Weighted Anderson clusters for the spin-(1, ½) Heisenberg ladder with unequal legs

Each cell n ∈ ℤ has spins aₙ and bₙ of lengths 1 and ½ (ħ = 1), and

H = Σₙ [−aₙ·aₙ₊₁ + 2 bₙ·bₙ₊₁ + 0.75 aₙ·bₙ].

Bound the ground-state energy per cell, e, by sharing each coupling among its copies in a finite cluster, equally and then optimally.

Gaps come from the printed, rounded bounds.

If the translates of K add up to H, then e is at least K's lowest level. All bounds are verified and rounded outwards. On the consecutive sites a₁, b₁, a₂, b₂ (written a₁…b₂), equal shares give

K = −a₁·a₂ + 2 b₁·b₂ + (3/8) (a₁·b₁ + a₂·b₂).

For total spin 2, with a₁ + b₁ and a₁ + b₁ + a₂ of lengths (½, 3/2), (3/2, 3/2) or (3/2, 5/2), the matrix is [[−49/48, 7√5/15, 2√5/5], [7√5/15, 311/240, −7/40], [2√5/5, −7/40, −71/40]]. The sectors of K begin at (13 − √97)/16 ≈ 0.197 for total spin 0 (2 multiplets), −1.229 for 1 (4), −(13 + √4561)/32 ≈ −2.517 for 2 (3) and −0.125 for 3 (1). So e ≥ −2.517.

On b₁…b₃, equal shares give

K = −a₂·a₃ + b₁·b₂ + b₂·b₃ + (3/8) (a₂·b₂ + a₃·b₃).

The sectors of K begin at −1.156 for total spin ½ (6 multiplets), −2.1683 for 3/2 (7), −1.970 for 5/2 (4) and −0.125 for 7/2 (1). So e ≥ −2.169.

The lowest multiplet has ⟨b₁·b₂⟩ = −0.64 and ⟨b₂·b₃⟩ = −0.29; ⟨a₂·b₂⟩ = 0.03 and ⟨a₃·b₃⟩ = −0.72. To first order, moving part of a positive coupling to a copy with a higher mean raises the level. Optimizing and rounding gives

K = −a₂·a₃ + 0.9 b₁·b₂ + 1.1 b₂·b₃ + 0.5 a₂·b₂ + 0.25 a₃·b₃.

For total spin 5/2, with b₁ + a₂, b₁ + a₂ + b₂ and b₁ + a₂ + b₂ + a₃ of lengths (½, 1, 2), (3/2, 1, 2), (3/2, 2, 2) or (3/2, 2, 3), the matrix is [[−7/40, −3√2/10, −√2/2, 0], [−3√2/10, −131/80, 51/80, 11√14/80], [−√2/2, 51/80, 299/240, −√14/240], [0, 11√14/80, −√14/240, −127/120]]. The sectors of K begin at −1.165 for total spin ½, −2.061 for 3/2, −2.0714 for 5/2 and −0.125 for 7/2. So e ≥ −2.072. This cluster's −2.066 in the table below uses the shares before rounding.

Matrix-product states of bond dimension χ give e ≤ −1.900 (χ = 2), −1.930 (χ = 4), −1.935 (χ = 8) and −1.936 (χ = 16 to 48). For 9 of the 15 clusters tried, picked by their results, the table has the lower bound with equal shares, that level's total spin, and the bound with optimized shares. A gap is the distance to −1.936 as a fraction of |e| ≈ 1.936.

cluster | spins | states | equal shares | total spin | gap | optimized | gap | time
a₁…b₂ | 4 | 36 | −2.517 | 2 | 30% | −2.517 | 30% | 0.01 s
b₁…b₃ | 5 | 72 | −2.169 | 3/2 | 12% | −2.066 | 6.7% | 0.01 s
a₁…b₃ | 6 | 216 | −2.198 | 5/2 | 14% | −2.059 | 6.4% | 0.02 s
b₁…b₄ | 7 | 432 | −2.143 | 3 | 11% | −2.044 | 5.6% | 0.06 s
a₁…b₄ | 8 | 1296 | −2.101 | 4 | 8.5% | −2.026 | 4.6% | 0.1 s
b₁…b₅ | 9 | 2592 | −2.084 | 7/2 | 7.6% | −1.991 | 2.8% | 0.3 s
a₁…a₅ | 9 | 3888 | −2.103 | 5 | 8.6% | −2.026 | 4.6% | 0.5 s
a₁…b₅ | 10 | 7776 | −2.087 | 9/2 | 7.8% | −1.991 | 2.8% | 0.6 s
b₁…b₆ | 11 | 15552 | −2.049 | 5 | 5.8% | −1.978 | 2.2% | 2 s

So −1.978 ≤ e ≤ −1.936. The lower bound comes from the row b₁…b₆, by a separate certificate that is not printed. Optimized, b₁…b₄ already beats the −2.049 of eleven spins with equal shares. The cluster a₁…a₅, which cuts a₀·a₁, b₀·b₁ on the left and a₅·a₆, b₄·b₅, a₅·b₅ on the right, leaves an optimized gap of 0.090, which is 1.6 times the 0.055 of b₁…b₅, which cuts a₁·a₂, b₀·b₁, a₁·b₁ on the left and a₅·a₆, b₅·b₆ on the right. On b₁…b₅ optimizing gains 0.093. With the rest kept equal, reweighting aₙ·aₙ₊₁ alone recovers 3% of the unrounded gain; bₙ·bₙ₊₁ alone, 57%; aₙ·bₙ alone, 57% (separate gains need not add up).

On b₁…b₆, the rounded shares below, listed from left to right, prove e ≥ −1.979. This cluster's −1.978 in the table above uses the shares before rounding. At the optimum, some state of the lowest level gives all copies of a term one mean. The means are uncertified.

term | copies' means at equal shares | new shares | common mean at the optimum | trial state
aₙ·aₙ₊₁ | 0.99, 0.99, 0.99, 0.98 | −0.23, −0.37, −0.23, −0.17 | 0.983 | 0.981
bₙ·bₙ₊₁ | −0.59, −0.31, −0.57, −0.29, −0.64 | 0.19, 0.51, 0.65, 0.49, 0.16 | −0.449 | −0.424
aₙ·bₙ | −0.34, 0.12, −0.24, 0.06, −0.26 | 0.09, 0.24, 0.23, 0.14, 0.05 | −0.130 | −0.144

Periodic rings have the uncertified energies per cell −2.0219 for 4 cells (below [−1.978, −1.936]), −1.8724 for 5 (above) and −1.9577 for 6 (inside).

With coupling J on aₙ·bₙ, the cluster b₁…b₃ has these rounded best shares. The upper bounds use χ ≤ 16.

J | equal-share bound | shares of bₙ·bₙ₊₁ | aₙ·bₙ | e ≥ | e ≤
0.375 | −2.064 | 1, 1 | 0.25, 0.125 | −2.018 | −1.897
1.125 | −2.327 | 0.8, 1.2 | 0.7, 0.425 | −2.174 | −2.008
1.5 | −2.545 | 0.6, 1.4 | 1, 0.5 | −2.314 | −2.128
2.25 | −3.115 | 0, 2 | 1.125, 1.125 | −2.705 | −2.689